BHe⁶⁺ at a bond length of 1.5, lowest δ state: a lower bound from the local energy, built term by term

An electron moves around two fixed nuclei on the z axis: A, of charge 5, at z = −0.75, and B, of charge 2, at z = 0.75. The boron nucleus is A, not B. The electron's distances are a from A and b from B. E is the lowest level with angular momentum 2 about the z axis. In atomic units, without the constant Coulomb energy between A and B,
  H = −∇²/2 + V, with V = −5/a − 2/b.
A large variational calculation gives E ≈ −2.33231 (computed), and the continuum for this symmetry starts at 0. The task is to prove a lower bound without a basis set.

Use the prolate spheroidal coordinates λ = 2(a + b)/3 and μ = 2(a − b)/3, and let p = λ² − μ², so that λ ≥ 1, −1 ≤ μ ≤ 1 and V = 4μ/p − 28λ/(3p). The lowest state is unique and has no nodes beyond those that its symmetry forces, so it is χ times a function of λ and μ, where χ = (x + iy)². As ∇²χ = 0, ∇²(χf) = χΔf, where Δf = ∇²f + 2∇χ·∇f/χ. Then
  |∇λ|² = 16(λ² − 1)/(9p), |∇μ|² = 16(1 − μ²)/(9p), ∇λ·∇μ = 0, Δλ = 32λ/(3p), Δμ = −32μ/(3p).

The local energy of φ = χ exp(−S) is
  W = Hφ/φ = V + ΔS/2 − |∇S|²/2.
For any state ψ of this form, integration by parts gives ⟨ψ|H − W|ψ⟩ = ∫|∇ψ − ψ∇φ/φ|²/2 ≥ 0, so E ≥ inf W (Barta's inequality). Here S must be finite inside the region. It may have cusps, but no kink across a surface, which would add a delta function to W. W is concave in the coefficients of S, so optimizing them is a convex problem with one constraint for each configuration, and only a few constraints are active. Adding a multiple of f to S changes W at the rate Δf/2 − ∇S·∇f. It can raise the best bound by at most its coefficient times the sum of these rates, weighted by the active constraints' Lagrange multipliers. Limits are for ε → 0⁺. Where W diverges, the constraint is that its leading coefficient is not negative, and the rates are those of that coefficient. The rates use the printed coefficients. Multipliers and optimized values are only computed. The multipliers add up to 1, apart from those where W diverges, and negligible ones are left out. “Proved” means that W ≥ the bound, with its denominators cleared, was verified rigorously for all configurations by Bernstein subdivision. Proved bounds are rounded down, and the gaps and their percentages come from the bounds and E as printed.

Start with S = αλ + βμ, for which
  W = −8α²(λ² − 1)/(9p) − 8β²(1 − μ²)/(9p) + 4(4α − 7)λ/(3p) + 4(3 − 4β)μ/(3p).
With β = 0.75 and α = 1.75, E ≥ −2.73 is proved, which leaves a gap of 0.40 to the computed E.
At the optimum, the active constraints are:
  (1) λ = 6, μ = 1 (on the axis, 3.8 from B): W = −8α²/9 + 32α/35 − 16β/105 − 52/35, multiplier 1
  (2) λ = 1, μ = ε − 1 (at A): εW → 8α/3 + 8β/3 − 20/3, multiplier 0.44
  (3) λ = 1 + ε, μ = 1 (at B): εW → 8α/3 − 8β/3 − 8/3, multiplier 0.38
Constraint (1) lies on μ = 1, where
  W = −8α²/9 + 4(3 − 4β)/(3(λ² − 1)) + 4(4α − 7)λ/(3(λ² − 1)).

Each new term comes from a scan of simple ones, with constants sized from the variational wave function. Every candidate in turn is added, with all the coefficients roughly optimized, and one is picked by how much of the gap it closes, with a penalty for a long Δf. The other candidates shown are sampled afterwards, favouring those that gain, but leaving out any that beat it or nearly tie. Pairs of the candidates shown are tried too, though some may be skipped. A pair is kept only if it looks clearly better than those tried that include the term picked and have no tiny coefficient. The search also tries dropping a term that it added earlier, or changing any constant in it. These tries are reported only when they are adopted.

Round 1. About 20 candidates are tried for a term γf, including these:
  f = μ²/λ, Δf = 32(1/λ − μ²/λ³ − 9μ²/λ)/(9p).
  f = μ², Δf = 32(1 − 7μ²)/(9p).
  f = μ/λ, Δf = −32(μ/λ³ + 5μ/λ)/(9p).
  f = λμ, Δf = 0.
With all the coefficients optimized again:
  f | rates at (1), (2), (3) | weighted sum | best γ | bound
  μ²/λ | 0.018, −8, −8 | −6.5 | −0.40 | −2.41
  μ² | −0.30, −5.3, −5.3 | −4.6 | −0.16 | −2.36
  μ/λ | 0.044, 5.3, −5.3 | 0.36 | no gain (meaning under about 1% of what is left to gain)
  λμ | −3.1, 0, 0 | −3.1 | no gain
Keep μ², so that S = αλ + βμ + γμ².
With γ = −0.16, β = 0.79 and α = 1.55, E ≥ −2.364 is proved, which leaves a gap of 0.032.
At the optimum, the active constraints are:
  (1) λ = 2.36, μ = −0.37 (1.5 from A): multiplier 0.91
  (2) λ = 2.4, μ = 1 (on the axis, 1.1 from B): W = −8α²/9 + 320α/119 − 400β/357 − 800γ/357 − 460/119, multiplier 0.09

Round 2. About 20 candidates are tried for a term δf, including these:
  f = λμ.
  f = λ/(3 + λ), Δf = (96λ/(3 + λ) + 32(1 − 4λ²)/(3 + λ)² + 32(λ³ − λ)/(3 + λ)³)/(9p).
  f = μ/λ.
  f = 1/(3 + μ), Δf = (96μ/(3 + μ)² + 32(1 − μ²)/(3 + μ)³)/(9p).
  f = μ²/λ.
  f = ln(0.05 + μ²), Δf = (32(1 − 7μ²)/(0.05 + μ²) + 64(μ⁴ − μ²)/(0.05 + μ²)²)/(9p).
  f = ln(1.3 − μ²), Δf = (32(7μ² − 1)/(1.3 − μ²) + 64(μ⁴ − μ²)/(1.3 − μ²)²)/(9p).
With all the coefficients optimized again:
  f | rates at (1), (2) | weighted sum | best δ | bound
  λμ | 0.252, −2.76 | −0.019 | no gain
  λ/(3 + λ) | −0.029, −0.041 | −0.030 | −0.65 | −2.345
  μ/λ | 0.0030, −0.33 | −0.027 | −0.090 | −2.362
  1/(3 + μ) | 0.00010, 0.070 | 0.0064 | 1.1 | −2.357
  μ²/λ | 0.10, −0.79 | 0.020 | 0.036 | −2.363
  ln(0.05 + μ²) | −1.1, −2.1 | −1.2 | −0.0016 | −2.362
  ln(1.3 − μ²) | −0.23, 7.5 | 0.47 | 0.018 | −2.361
Keep λ/(3 + λ), so that S = αλ + βμ + γμ² + δλ/(3 + λ).
With δ = −0.65, γ = −0.156, β = 0.788 and α = 1.613, E ≥ −2.345 is proved, which leaves a gap of 0.013.
At the optimum, the active constraints are:
  (1) λ = 2.11, μ = −0.37 (1.3 from A): multiplier 0.76
  (2) λ = 6.4, μ = −0.4 (4.5 from A): multiplier 0.18
  (3) λ = 2.1, μ = 1 (on the axis, 0.83 from B): multiplier 0.06

Round 3. About 18 candidates are tried for a term ηf, including these:
  f = ln(10 + λ² − μ²), Δf = (64(λ² − μ² − λ⁴ + μ⁴)/(10 + λ² − μ²)² − 32(2 − 7λ² − 7μ²)/(10 + λ² − μ²))/(9p).
  f = λμ.
  f = μ²/(0.2 + μ²), Δf = (32(1 − 7μ²)/(0.2 + μ²) + 32(11μ⁴ − 5μ²)/(0.2 + μ²)² + 128(μ⁴ − μ⁶)/(0.2 + μ²)³)/(9p).
  f = μ²/λ.
  f = ln(1.3 − μ²).
  f = 1/(3 + μ).
The rates are left out, because not all their weighted sums are reliable.
With all the coefficients optimized again:
  f | best η | bound
  ln(10 + λ² − μ²) | 0.041 | −2.3441
  λμ | no gain
  μ²/(0.2 + μ²) | −0.0058 | −2.3422
  μ²/λ | no gain
  ln(1.3 − μ²) | 0.019 | −2.3420
  1/(3 + μ) | 1.1 | −2.3377
Keep 1/(3 + μ), so that S = αλ + βμ + γμ² + δλ/(3 + λ) + η/(3 + μ).
With η = 1.1, δ = −0.66, γ = −0.1913, β = 0.922 and α = 1.61, E ≥ −2.3378 is proved, which leaves a gap of 0.0055.
At the optimum, the active constraints are:
  (1) λ = 2.12, μ = −0.26 (1.4 from A): multiplier 0.73
  (2) λ = 6.4, μ = −0.3 (4.6 from A): multiplier 0.18
  (3) λ = 2.1, μ = −1 (on the axis, 0.83 from A): multiplier 0.05
  (4) λ = 2.1, μ = 1 (on the axis, 0.83 from B): multiplier 0.04
Constraint (3) lies on μ = −1, where
  W = 16δλ/(3(3 + λ)(λ² − 1)) − 16δ/(9(3 + λ)²) − 16δλ²/(3(3 + λ)²(λ² − 1)) + 16δλ/(9(3 + λ)³) + 4(4β − 8γ − η − 3)/(3(λ² − 1)) + 4(4α − 7)λ/(3(λ² − 1)) − 8(α + δ/(3 + λ) − δλ/(3 + λ)²)²/9.

Round 4. About 15 candidates are tried for a term ζf, including these:
  f = μ/λ.
  f = ln(0.2 + μ²), Δf = (32(1 − 7μ²)/(0.2 + μ²) + 64(μ⁴ − μ²)/(0.2 + μ²)²)/(9p).
  f = λμ.
  f = μ²/(0.5 + μ²), Δf = 64(1 − 13μ² − 6μ⁴)/(9(1 + 2μ²)³(λ² − μ²)).
  f = ln(0.5 + μ²), Δf = (32(1 − 7μ²)/(0.5 + μ²) + 64(μ⁴ − μ²)/(0.5 + μ²)²)/(9p).
  f = ln(2 − μ²), Δf = (32(7μ² − 1)/(2 − μ²) + 64(μ⁴ − μ²)/(2 − μ²)²)/(9p).
  f = ln(10 + λ² − μ²).
With all the coefficients optimized again:
  f | rates at (1), (2), (3), (4) | weighted sum | best ζ | bound
  μ/λ | −0.022, −0.015, 0.68, −0.68 | −0.012 | no gain
  ln(0.2 + μ²) | 0.72, 0.043, −2.6, −2.6 | 0.30 | 0.0036 | −2.3367
  λμ | −0.13, 0.60, 2.7, −2.7 | 0.040 | no gain
  μ²/(0.5 + μ²) | 0.32, 0.019, −0.70, −0.70 | 0.17 | 0.0079 | −2.3365
  ln(0.5 + μ²) | 0.52, 0.042, −2.1, −2.1 | 0.20 | 0.011 | −2.3358
  ln(2 − μ²) | −0.21, −0.021, 3.1, 3.1 | 0.12 | 0.058 | −2.3340
  ln(10 + λ² − μ²) | 0.13, −0.51, 0.45, 0.45 | 0.044 | 0.019 | −2.3373
Keep ln(2 − μ²), so that S = αλ + βμ + γμ² + δλ/(3 + λ) + η/(3 + μ) + ζ ln(2 − μ²).
With ζ = 0.06, η = 1.56, δ = −0.67, γ = −0.1688, β = 0.9788 and α = 1.6088, E ≥ −2.33412 is proved, which leaves a gap of 0.0018.
At the optimum, the active constraints are:
  (1) λ = 2.12, μ = −0.21 (1.4 from A): multiplier 0.5
  (2) λ = 2.12, μ = −0.72 (1.1 from A): multiplier 0.19
  (3) λ = 6.4, μ = −0.2 (4.7 from A): multiplier 0.17
  (4) λ = 2.12, μ = 0.47 (1.2 from B): multiplier 0.13
  (5) λ = 6, μ = −0.7 (4.0 from A): multiplier 0.01

Round 5. About 14 candidates are tried for a term κf, including these:
  f = λ/(1 + λ), Δf = 32(1 + 2λ)/(9(1 + λ)²(λ² − μ²)).
  f = λμ.
  f = μ²/(0.05 + μ²), Δf = (32(1 − 7μ²)/(0.05 + μ²) + 32(11μ⁴ − 5μ²)/(0.05 + μ²)² + 128(μ⁴ − μ⁶)/(0.05 + μ²)³)/(9p).
  f = ln(0.5 + μ²).
  f = μ/λ.
Two more from the sample are left out, because their weighted sums of rates are unreliable.
With all the coefficients optimized again:
  f | rates at (1), (2), (3), (4), (5) | weighted sum | best κ | bound
  λ/(1 + λ) | −0.0047, −0.0052, −0.039, −0.0049, −0.043 | −0.011 | −0.19 | −2.33264
  λμ | −0.249, 1.28, 0.321, −1.50, 1.79 | −0.0038 | no gain
  μ²/(0.05 + μ²) | −1.7, −0.26, −0.18, −1.0, −0.031 | −1.1 | −0.000020 | −2.33401
  ln(0.5 + μ²) | 0.648, −1.07, 0.0730, −0.869, −0.113 | 0.019 | no gain
  μ/λ | −0.049, 0.31, −0.012, −0.35, −0.029 | −0.013 | no gain
Keep λ/(1 + λ), so that S = αλ + βμ + γμ² + δλ/(3 + λ) + η/(3 + μ) + ζ ln(2 − μ²) + κλ/(1 + λ).
With κ = −0.19, ζ = 0.06, η = 1.56, δ = −0.457, γ = −0.16873, β = 0.9788 and α = 1.60225, E ≥ −2.33266 is proved, which leaves a gap of 0.00035.

In all, S = 1.60225λ + 0.9788μ − 0.16873μ² − 0.457λ/(3 + λ) + 1.56/(3 + μ) + 0.06 ln(2 − μ²) − 0.19λ/(1 + λ)
gives E ≥ −2.33266. The gap is 0.088% of the first one, and 0.015% of the binding energy. Optimized, all the terms give −2.33264, and leaving out one that was added earlier would give:
  without μ²: −2.3444
  without λ/(3 + λ): −2.3363
  without 1/(3 + μ): −2.3408
  without ln(2 − μ²): −2.3363